Casimir bounds for spins 3/2 on a centred cuboctahedron

All 13 sites have spin s = 3/2. H = Σ J Sᵢ·Sⱼ over 36 bonds:
J = 3 on 4–13, 5–13, 6–13, 7–13, 8–13, 9–13
J = 2 on the path 1–2–…–12, 1–3, 1–6, 1–7, 2–8, 2–9, 3–5, 4–9, 4–10, 5–11, 6–11, 7–12, 8–12, 10–12
J = 1 on 1–13, 2–13, 3–13, 10–13, 11–13, 12–13
Bound E₀, the lowest of its 6.7×10⁷ energies, by splitting H into solvable pieces.

Bounds are rounded outwards (lower ones down, upper ones up). Gaps, the slack and its shares come from the printed numbers.

If H is a sum of pieces, E₀ is at least the sum of their lowest eigenvalues. S(A) sums the spins on the sites A, so S(A)² = Σ s(s+1) + 2Σ Sᵢ·Sⱼ. Two such spins of sizes a and b, coupled to c (written a ⊗ b → c), have S(A)·S(B) = [c(c+1) − a(a+1) − b(b+1)]/2. Images are under the 12 symmetries generated by (2 3)(4 9)(5 8)(6 7)(11 12), (1 2 3)(4 6 8)(5 7 9)(10 11 12) and (1 10)(2 12)(3 11)(4 6)(7 9).

Minimizing each bond, E₀ ≥ −24×2×(3/2)×(3/2 + 1) − 6×(3/2)×(3/2 + 1) − 6×3×(3/2)×(3/2 + 1) = −270. That would need S₁₃·S(1…12) = −12×3.75 = −45, below its minimum −28.5.

A star is a site with some of its neighbours. A linear program shares the couplings among stars:
  2 S₁₃·S(4…9) ≥ −2×(3/2)×(9 + 1) = −30
  S₁·S(2,3,6,7,13) ≥ −(3/2)×(15/2 + 1) = −12.75 [6 images]
  S₄·S(3,5,9,10,13) ≥ −(3/2)×(15/2 + 1) = −12.75 [6 images]
Pairs in several pieces get their full J: 2×1 = 2 on 1–2, 1–6, 4–5; 2 + 1 = 3 on 4–13 (and pairs equivalent by symmetry). So E₀ ≥ −30 − 6×12.75 − 6×12.75 = −183. No weights do better: ⟨Sᵢ·Sⱼ⟩ = −2.375 on 1–2; −2.875 on 1–6; −2.25 on 1–13, 4–5; −2.5 on 4–13 (and images) obeys all such inequalities at this energy. But it makes S(1,6,7,13)² = 15 + 2×(−2×2.875 − 2×2.25 − 2×2.5) = −15.5, below its minimum 0.

Adding triangles and tetrahedra:
  0.75 S(1,6,7,13)² ≥ 0 [6 images]
  S(1,2,3)² ≥ (1/2)×(3/2) = 0.75; likewise S(10,11,12)²
  0.25 S(1,6,7)² ≥ 0.25×(1/2)×(3/2) = 0.1875; likewise S(2,8,9)², S(3,4,5)², S(4,9,10)², S(5,6,11)² and S(7,8,12)²
  −0.5 S₁·S₁₃ ≥ −0.5×(3/2)×(3/2) = −1.125; likewise S₂·S₁₃, S₃·S₁₃, S₁₀·S₁₃, S₁₁·S₁₃ and S₁₂·S₁₃
Pairs in several pieces get their full J: 1.5 + 0.5 = 2 on 1–6, 4–5; 1.5 − 0.5 = 1 on 1–13; 2×1.5 = 3 on 4–13 (and pairs equivalent by symmetry). Subtract the squares' s(s+1) terms, 28.5×3.75 = 106.875. So E₀ ≥ 2×0.75 + 6×0.1875 − 6×1.125 − 106.875 = −111. Bicliques such as S(1,13)·S(2,3,6,7) gain nothing.

S(A)², S(B)² and S(A)·S(B) commute, so mixed pieces are solvable too, bonded or not:
  1.33 S₁₃·S(4…9) + 0.2 S(4…9)² is least at 3/2 ⊗ 4 → 5/2: 1.33×(−7.5) + 0.2×20 = −5.975
  0.52 S₁·S(2,3,6,7,13) + 0.11 S(2,3,6,7,13)² is least at 3/2 ⊗ 7/2 → 2: 0.52×(−6.75) + 0.11×15.75 = −1.7775 [6 images]
  −0.08 S₁·S(5,8,11,12,13) + 0.04 S(5,8,11,12,13)² is least at 3/2 ⊗ 3/2 → 3: −0.08×2.25 + 0.04×3.75 = −0.03 [6 images]
  −0.28 S(1,6,7)·S(2,8,9) + 0.12 S(1,6,7)² + 0.12 S(2,8,9)² is least at 1/2 ⊗ 1/2 → 1: −0.28×0.25 + 0.12×0.75 + 0.12×0.75 = 0.11 [6 images]
  0.43 S₄·S(3,5,9,10,13) + 0.08 S(3,5,9,10,13)² is least at 3/2 ⊗ 7/2 → 2: 0.43×(−6.75) + 0.08×15.75 = −1.6425 [6 images]
  0.33 S₁·S(2,3,6,7) + 0.08 S(2,3,6,7)² is least at 3/2 ⊗ 3 → 3/2: 0.33×(−6) + 0.08×12 = −1.02 [6 images]
  −0.18 S(1,2)·S(4,5,13) + 0.06 S(1,2)² + 0.08 S(4,5,13)² is least at 0 ⊗ 1/2 → 1/2: −0.18×0 + 0.06×0 + 0.08×0.75 = 0.06 [6 images]
Pairs in several pieces get their full J: 2×0.52 + 2×0.33 + 0.22 + 0.16 + 0.12 + 0.08 − 0.28 = 2 on 1–2; 0.22 + 0.16 + 0.08 − 0.18 − 0.28 = 0 on 1–4; 0.22 + 2×0.16 − 0.08 − 0.18 − 0.28 = 0 on 1–5; 0.52 + 0.43 + 0.33 + 2×0.24 + 0.16 + 0.08 = 2 on 1–6; 0.16 − 2×0.08 = 0 on 1–11; 0.52 + 2×0.22 + 2×0.16 + 2×0.08 − 0.08 − 2×0.18 = 1 on 1–13; 2×0.43 + 0.4 + 2×0.24 + 0.22 + 2×0.16 − 0.28 = 2 on 4–5; 0.4 + 0.16 − 2×0.28 = 0 on 4–6; 0.4 + 2×0.08 − 2×0.28 = 0 on 4–7; 1.33 + 0.43 + 2×0.22 + 4×0.16 + 2×0.08 = 3 on 4–13 (and pairs equivalent by symmetry). Subtract the squares' s(s+1) terms, 16.5×3.75 = 61.875. So E₀ ≥ −5.975 − 6×1.7775 − 6×0.03 + 6×0.11 − 6×1.6425 − 6×1.02 + 6×0.06 − 61.875 = −93.65.

Any state's mean energy bounds E₀ from above. A collinear state with 2, 4…8, 10 down frustrates 13 bonds and gives −5×6.75 − 16×4.5 − 2×2.25 + 4×2.25 + 8×4.5 + 6.75 = −58.5. In a coupled state Sᵢ acts as gᵢS(A) (projection theorem), with g = 1 at first. Joining A to B adds the energy K times the product S(A)·S(B), where K = Σ J gᵢgⱼ over the bonds between them:
  Align S(1,13) to 3: g = 1/2, inner bonds 1×2.25 = 2.25.
  Align S(2,4,5) to 9/2: g = 1/3, inner bonds 2×2.25 = 4.5.
  Align S(8,10) to 3: g = 1/2.
  Align S(9,12) to 3: g = 1/2.
  S(2,4,5) with S₃, 9/2 ⊗ 3/2 → 3: product (12 − 24.75 − 3.75)/2 = −8.25, K = 3×2×(1/3) = 2, energy −16.5; g scales by (24.75 − 8.25)/12 = 11/8 and −3/8.
  S(8,10) with S(9,12), 3 ⊗ 3 → 0: product (0 − 12 − 12)/2 = −12, K = 4×2×(1/2)×(1/2) = 2, energy −24.
  S(2,3,4,5) with S₆, 3 ⊗ 3/2 → 9/2: product (24.75 − 12 − 3.75)/2 = 4.5, K = 2×(11/24) = 11/12, energy 4.125; g scales by (12 + 4.5)/24.75 = 2/3 and 1/3.
  S(2…6) with S₁₁, 9/2 ⊗ 3/2 → 3: product (12 − 24.75 − 3.75)/2 = −8.25, K = 2×(11/36) + 2×(1/3) = 23/18, energy −253/24; g scales by (24.75 − 8.25)/12 = 11/8 and −3/8.
  S(2…6,11) with S₇, 3 ⊗ 3/2 → 9/2: product (24.75 − 12 − 3.75)/2 = 4.5, K = 2×(11/24) = 11/12, energy 4.125; g scales by (12 + 4.5)/24.75 = 2/3 and 1/3.
  S(1,13) with S(2…7,11), 3 ⊗ 9/2 → 3/2: product (3.75 − 12 − 24.75)/2 = −16.5, K = 43/18, energy −473/12.
So E₀ ≤ 2.25 + 4.5 − 16.5 − 24 + 2×4.125 − 253/24 − 473/12 = −1811/24, with S = 3/2 carried by S(1…7,11,13).

method | certified E₀ | relative gap to −81.505
36 bonds | ≥ −270.000 | 231%
+ 4395 stars | ≥ −183.000 | 125%
+ 40 triangles and tetrahedra | ≥ −111.000 | 36%
+ 150 bicliques | ≥ −111.000 | 36%
37 pieces as above | ≥ −93.650 | 15%
best mixed pieces found on pairs, ≤ 6 connected sites, stars or bicliques (0.3 s) | ≥ −93.119 | 14%
SDP, ⟨O†O⟩ ≥ 0 for O linear in the spins (11 moments, <0.1 s) | ≥ −103.126 | 27%
SDP, O quadratic (308 moments, 0.4 s) | ≥ −86.957 | 6.7%
collinear | ≤ −58.500 | 28%
coupled | ≤ −75.458 | 7.4%
matrix-product state (80 multiplets kept, S = 3/2, 7 s) | ≤ −81.505 | 0

Uncertified ⟨Sᵢ·Sⱼ⟩, averaged over images, in the matrix-product state (coupled state in brackets): −1.36 (−1.03) on 1–2, −1.72 (−1.84) on 1–6, 0.36 (0.65) on 1–13, −0.16 (0.56) on 4–5, −1.34 (−1.65) on 4–13. The last split's slack, −81.505 + 93.65 = 12.145, divides among its pieces by how far their means in that state (from unrounded correlations) exceed their minima:
piece | mean | minimum | share with images
−0.28 S(1,6,7)·S(2,8,9) + 0.12 S(1,6,7)² + 0.12 S(2,8,9)² | 0.67 | 0.11 | 28%
0.52 S₁·S(2,3,6,7,13) + 0.11 S(2,3,6,7,13)² | −1.35 | −1.7775 | 21%
0.43 S₄·S(3,5,9,10,13) + 0.08 S(3,5,9,10,13)² | −1.255 | −1.6425 | 19%
−0.18 S(1,2)·S(4,5,13) + 0.06 S(1,2)² + 0.08 S(4,5,13)² | 0.304 | 0.06 | 12%
0.33 S₁·S(2,3,6,7) + 0.08 S(2,3,6,7)² | −0.81 | −1.02 | 10%
−0.08 S₁·S(5,8,11,12,13) + 0.04 S(5,8,11,12,13)² | 0.08 | −0.03 | 5%
1.33 S₁₃·S(4…9) + 0.2 S(4…9)² | −5.49 | −5.975 | 4%
Rounding makes the shares total 99%.